Sturmian bounds for HeH₈⁹⁺ as a capped square antiprism

Nuclei 1–4 (charge 1) are at height z = 0.48, 0.84 from the z axis, at azimuths 0°, 90°, 180° and 270°; nuclei 5–8 (charge 1) are at height z = −0.48, 0.84 from the z axis, at azimuths 45°, 135°, 225° and 315°; nucleus 9 (charge 2) is at (0,0,1.68). They are held fixed. An electron in ℝ³, at distances r₁, …, r₉ from them, has H = −½Δ − 1/r₁ − … − 1/r₈ − 2/r₉ in atomic units. We enclose its ground energy E.

Bounds are rounded outwards (lower ones down, upper ones up), and the ratios Mv/v up for E's lower bound and down for its upper one. Gaps and percentages of −E come from the printed bounds.

The point group C₄v makes the sites within {1–4} and {5–8} equivalent. The table gives the distances Rᵢⱼ, the potential of the other charges Zⱼ, and ⟨H⟩ (rounded up) in each nucleus's own 1s orbital. Distances, overlaps and matrices are shown rounded, but used unrounded.
site | to 1–4 | to 5–8 | to 9 | Σ Zⱼ/Rᵢⱼ | 1s energy
1 | 1.19 (×2), 1.68 | 1.16 (×2), 1.83 (×2) | 1.46 | 6.47 | −5.94
5 | 1.16 (×2), 1.83 (×2) | 1.19 (×2), 1.68 | 2.32 | 5.97 | −5.59
9 | 1.46 (×4) | 2.32 (×4) | – | 4.46 | −6.42
Site 9 gives E ≤ −6.42, and merging all 10 units of charge gives E ≥ −50.

In the inner product of −½Δ + k²/2, k/rᵢ = Σₙ Pᵢₙ/n, where Pᵢₙ projects on the n² Sturmians of shell n about site i (hydrogen orbitals, all with exponent k). So H ≥ −k²/2 exactly when K = Σ ZᵢPᵢₙ/n is at most k (Birman–Schwinger). Past shell N, replacing 1/n by 1/(N+1) raises K and gives a lower bound on E, while replacing it by 0 gives an upper bound. As Σₙ Pᵢₙ = 1, either leaves a finite matrix.

For N = 1, K ≤ 5 + ½Σ ZᵢPᵢ₁, and that sum's nonzero eigenvalues are those of Mᵢⱼ = S(Rᵢⱼ)Zⱼ, with the overlap S(R) = (1+kR)e^(−kR). For a positive v, the top one lies between the least and greatest (Mv)ᵢ/vᵢ (Collatz–Wielandt). At k = 6.1, S(1.16) = 0.0070, S(1.19) = 0.0059, S(1.46) = 0.0013 and the rest are under 0.0005. With v = 1 the greatest ratio is 2.006. So K ≤ 5 + 2.006/2 ≤ 6.1, and E ≥ −18.605.
For the upper bound, K ≥ Σ ZᵢPᵢ₁. At k = 2.35, S(1.16) = 0.246, S(1.19) = 0.233, S(1.46) = 0.142, S(1.68) = 0.095, S(1.83) = 0.073 and S(2.32) = 0.028. Here are M, with its columns summed over equivalent sites, and a v:
M | 1–4 | 5–8 | 9 | v | Mv/v
1 | 1.560 | 0.637 | 0.284 | 3 | 2.364
5 | 0.637 | 1.560 | 0.056 | 2 | 2.627
9 | 0.568 | 0.111 | 2 | 4 | 2.481
So K reaches 2.364 ≥ 2.35, and E ≤ −2.76125.

More shells, with k tuned, give these bounds in interval arithmetic. Only functions invariant under C₄v are needed, as the ground state is positive.
N | functions | tail 10/(N+1) | lower | upper | gap/(−E) | time
1 | 3 | 5 | −18.1 | −2.8 | 198% | 20 ms
2 | 11 | 10/3 | −11.0 | −4.7 | 81% | 20 ms
3 | 26 | 5/2 | −8.30 | −6.44 | 24% | 10 ms
4 | 50 | 2 | −7.84 | −7.38 | 5.9% | 20 ms
6 | 136 | 10/7 | −7.760 | −7.711 | 0.63% | 30 ms
8 | 286 | 10/9 | −7.749 | −7.726 | 0.30% | 70 ms
12 | 852 | 10/13 | −7.7427 | −7.7360 | 0.087% | 0.6 s
16 | 1892 | 10/17 | −7.7414 | −7.7385 | 0.037% | 3.2 s
From N = 8 to 16 the gap falls like N^−3.0. The upper bound passes site 9's −6.42 by N = 3. An uncertified Ritz calculation in 432 Gaussians gives −7.7402.

A cut only misprices the weight beyond it. Here, uncertified, are the N = 16 trial state's weights ⟨Pᵢₙ⟩ in percent, the Gaussians' ⟨1/rᵢ⟩ = −∂E/∂Zᵢ, and the same derivative of the N = 2 lower bound.
site | n=1 | 2 | 3 | 4 | 5 | 6 | n>6 | ⟨1/rᵢ⟩ | at N=2
1 | 12.3 | 30.6 | 35.9 | 17.0 | 2.4 | 0.7 | 1.1 | 1.02 | 1.55
5 | 5.9 | 20.2 | 34.3 | 26.8 | 9.0 | 1.7 | 2.1 | 0.838 | 1.55
9 | 7.4 | 13.4 | 26.0 | 31.3 | 17.1 | 3.4 | 1.4 | 0.802 | 4.64
So ⟨−½Δ⟩ ≈ −7.740 + 4×1.02 + 4×0.838 + 2×0.802 ≈ 1.3. Cutting only some sites from 12 shells to 2 drops the lower bound from −7.743 to −8.652 for {5–8} (12% of −E), −8.080 for {9} (4.4%) and −8.015 for {1–4} (3.5%).

Taking one nucleus away, with the others fixed, releases its repulsion less the rise in E:
removed | N | new E | repulsion lost | net energy released
1 | 8 | [−6.834, −6.810] | [6.4711, 6.4712] | [5.539, 5.567]
5 | 8 | [−6.993, −6.966] | [5.9686, 5.9687] | [5.193, 5.224]
9 | 16 | [−6.4443, −6.4428] | [8.9134, 8.9135] | [7.6148, 7.6193]
Losing nucleus 9 provably releases most among these.